Anticommuting sets for the transverse-field Ising model on an open chain of four sites

Each site has a spin ½ with Pauli matrices X, Y, Z, and a string is a product of these. Enclose the lowest eigenvalue E₀ of
  (a) H = −Z₁Z₂ − Z₂Z₃ − Z₃Z₄ − 2X₁ − 2X₂ − 2X₃ − 2X₄
  (b) H = 4Z₁Z₂ + 4Z₂Z₃ + 4Z₃Z₄ − 3X₁ − 3X₂ − 3X₃ − 3X₄
  (c) H = Z₁Z₂ + Z₂Z₃ + Z₃Z₄ − 2X₁ − 5X₂ − 5X₃ − 2X₄

Bounds are rounded outwards (lower ones down, upper ones up). Percentages come from the rounded numbers as printed.

(a) Giving each term its own lowest eigenvalue, E₀ ≥ −11. These terms anticommute:
  Z₁Z₂ with X₁, X₂
  Z₂Z₃ with X₂, X₃
  Z₃Z₄ with X₃, X₄
A sum Σ aP of mutually anticommuting strings squares to Σ a², so it is at least −√(Σ a²). Splitting the terms into such groups,
  −2X₂ − Z₁Z₂ ≥ −√(4 + 1) = −√5
  −2X₃ − Z₂Z₃ ≥ −√(4 + 1) = −√5
  −2X₄ − Z₃Z₄ ≥ −√(4 + 1) = −√5
  −2X₁ ≥ −2
and E₀ ≥ −2 − 3√5 ≥ −8.7083.

Putting a = ⟨P⟩ gives Σ⟨P⟩² ≤ 1 on any such set. These inequalities can be added with weights, even where the sets overlap. The weighted sets
  3 × {Z₁Z₂, X₁}
  1 × {Z₁Z₂, X₂}
  2 × {Z₂Z₃, X₂}
  2 × {Z₂Z₃, X₃}
  1 × {Z₃Z₄, X₃}
  3 × {Z₃Z₄, X₄}
add up to 4⟨Z₁Z₂⟩² + 4⟨Z₂Z₃⟩² + 4⟨Z₃Z₄⟩² + 3⟨X₁⟩² + 3⟨X₂⟩² + 3⟨X₃⟩² + 3⟨X₄⟩² ≤ 12. By Cauchy–Schwarz, with each squared coupling divided by its coefficient in that sum,
  ⟨H⟩² ≤ 12·(1/4 + 1/4 + 1/4 + 4/3 + 4/3 + 4/3 + 4/3) = 73,
so E₀ ≥ −√73 ≥ −8.5441.

For an upper bound, start from the state with X₁ = X₂ = X₃ = X₄ = 1. With c = cos θ and s = sin θ, U = exp(iθG/2) has U†PU = cP + i·sPG if P anticommutes with G. Apply U in turn for
  G = Y₂Z₃, c₁ = 24/25, s₁ = 7/25
  G = Z₃Y₄, c₂ = 24/25, s₂ = 7/25
  G = Y₁Z₂, c₃ = 24/25, s₃ = 7/25
Only products of the fixed strings have nonzero means in the starting state, so ⟨Z₁Z₂⟩ = s₃ = 7/25, ⟨Z₂Z₃⟩ = s₁ = 7/25, ⟨Z₃Z₄⟩ = s₂ = 7/25, ⟨X₁⟩ = c₃ = 24/25, ⟨X₂⟩ = c₁c₃ = 576/625, ⟨X₃⟩ = c₁c₂ = 576/625, ⟨X₄⟩ = c₂ = 24/25. This gives ⟨H⟩ = −7/25 − 7/25 − 7/25 − 2·(24/25) − 2·(576/625) − 2·(576/625) − 2·(24/25) = −8.3664.

Hence −8.5441 ≤ E₀ ≤ −8.3664, a gap of 2.1% of the trial energy's depth below the spectrum's mean (at 0). Numerically (uncertified) E₀ ≈ −8.3768, so the lower bound has 94% of the slack. In the numerical ground state the sets have Σ⟨P⟩² ≈ 1.00, 0.94, 0.94, 0.94, 0.94, 1.00. Equality in the bound would need, among other things, ⟨Z₁Z₂⟩ ≈ 0.35, ⟨Z₃Z₄⟩ ≈ 0.35 and ⟨Z₂Z₃⟩ ≈ 0.35, where that state has 0.25, 0.25 and 0.26.

(b) Term by term, E₀ ≥ −24. Grouping the terms,
  −3X₂ + 4Z₁Z₂ ≥ −√(9 + 16) = −5
  −3X₃ + 4Z₂Z₃ ≥ −√(9 + 16) = −5
  −3X₄ + 4Z₃Z₄ ≥ −√(9 + 16) = −5
  −3X₁ ≥ −3
and E₀ ≥ −18.

The weighted sets
  3 × {Z₁Z₂, X₁}
  1 × {Z₁Z₂, X₂}
  2 × {Z₂Z₃, X₂}
  2 × {Z₂Z₃, X₃}
  1 × {Z₃Z₄, X₃}
  3 × {Z₃Z₄, X₄}
add up to 4⟨Z₁Z₂⟩² + 4⟨Z₂Z₃⟩² + 4⟨Z₃Z₄⟩² + 3⟨X₁⟩² + 3⟨X₂⟩² + 3⟨X₃⟩² + 3⟨X₄⟩² ≤ 12. By Cauchy–Schwarz,
  ⟨H⟩² ≤ 12·(16/4 + 16/4 + 16/4 + 9/3 + 9/3 + 9/3 + 9/3) = 288,
so E₀ ≥ −12√2 ≥ −16.9706.

For an upper bound, start from the state with X₁ = X₂ = X₃ = X₄ = 1. Apply U in turn for
  G = Y₃Z₄, c₁ = 4/5, s₁ = −3/5
  G = Y₂Z₃, c₂ = 4/5, s₂ = −3/5
  G = Y₁Z₂, c₃ = 4/5, s₃ = −3/5
Then ⟨Z₁Z₂⟩ = s₃ = −3/5, ⟨Z₂Z₃⟩ = s₂ = −3/5, ⟨Z₃Z₄⟩ = s₁ = −3/5, ⟨X₁⟩ = c₃ = 4/5, ⟨X₂⟩ = c₂c₃ = 16/25, ⟨X₃⟩ = c₁c₂ = 16/25, ⟨X₄⟩ = c₁ = 4/5. This gives ⟨H⟩ = 4·(−3/5) + 4·(−3/5) + 4·(−3/5) − 3·(4/5) − 3·(16/25) − 3·(16/25) − 3·(4/5) = −15.84.

Hence −16.9706 ≤ E₀ ≤ −15.84, a gap of 7.1% of the trial energy's depth below the spectrum's mean (at 0). Numerically E₀ ≈ −16.0233, so the lower bound has 84% of the slack. In the ground state the sets have Σ⟨P⟩² ≈ 0.98, 0.78, 0.84, 0.84, 0.78, 0.98. Equality in the bound would need, among other things, ⟨X₂⟩ ≈ 0.71, ⟨X₃⟩ ≈ 0.71 and ⟨Z₁Z₂⟩ ≈ −0.71, where that state has 0.61, 0.61 and −0.64.

(c) Term by term, E₀ ≥ −17. Grouping the terms,
  −5X₂ + Z₁Z₂ ≥ −√(25 + 1) = −√26
  −5X₃ + Z₂Z₃ ≥ −√(25 + 1) = −√26
  −2X₄ + Z₃Z₄ ≥ −√(4 + 1) = −√5
  −2X₁ ≥ −2
and E₀ ≥ −2 − √5 − 2√26 ≥ −14.4342.

The weighted sets
  3 × {Z₁Z₂, X₁}
  4 × {Z₁Z₂, X₂}
  3 × {Z₂Z₃, X₂}
  3 × {Z₂Z₃, X₃}
  4 × {Z₃Z₄, X₃}
  3 × {Z₃Z₄, X₄}
add up to 7⟨Z₁Z₂⟩² + 6⟨Z₂Z₃⟩² + 7⟨Z₃Z₄⟩² + 3⟨X₁⟩² + 7⟨X₂⟩² + 7⟨X₃⟩² + 3⟨X₄⟩² ≤ 20. By Cauchy–Schwarz,
  ⟨H⟩² ≤ 20·(1/7 + 1/6 + 1/7 + 4/3 + 25/7 + 25/7 + 4/3) = 4310/21,
so E₀ ≥ −14.3262.

For an upper bound, take these blocks side by side (unnormalized, with Z = 1 on ↑):
  5|↑↑⟩ + 6|↑↓⟩ + 6|↓↑⟩ + 5|↓↓⟩ on sites 1 and 2, with ⟨X₁⟩ = ⟨X₂⟩ = 60/61, ⟨Z₂⟩ = 0, ⟨Z₁Z₂⟩ = −11/61
  5|↑↑⟩ + 6|↑↓⟩ + 6|↓↑⟩ + 5|↓↓⟩ on sites 3 and 4, with ⟨X₃⟩ = ⟨X₄⟩ = 60/61, ⟨Z₃⟩ = 0, ⟨Z₃Z₄⟩ = −11/61
A term's mean is the product of its parts' means in the blocks. This gives ⟨H⟩ = −11/61 − 11/61 − 2·(60/61) − 5·(60/61) − 5·(60/61) − 2·(60/61) = −862/61 ≤ −14.1311.

Hence −14.3262 ≤ E₀ ≤ −14.1311, a gap of 1.4% of the trial energy's depth below the spectrum's mean (at 0). Numerically E₀ ≈ −14.1933, so the lower bound has 68% of the slack. In the ground state the sets have Σ⟨P⟩² ≈ 1.00, 0.99, 0.98, 0.98, 0.99, 1.00. Equality in the bound would need, among other things, ⟨Z₂Z₃⟩ ≈ −0.23, where that state has −0.10.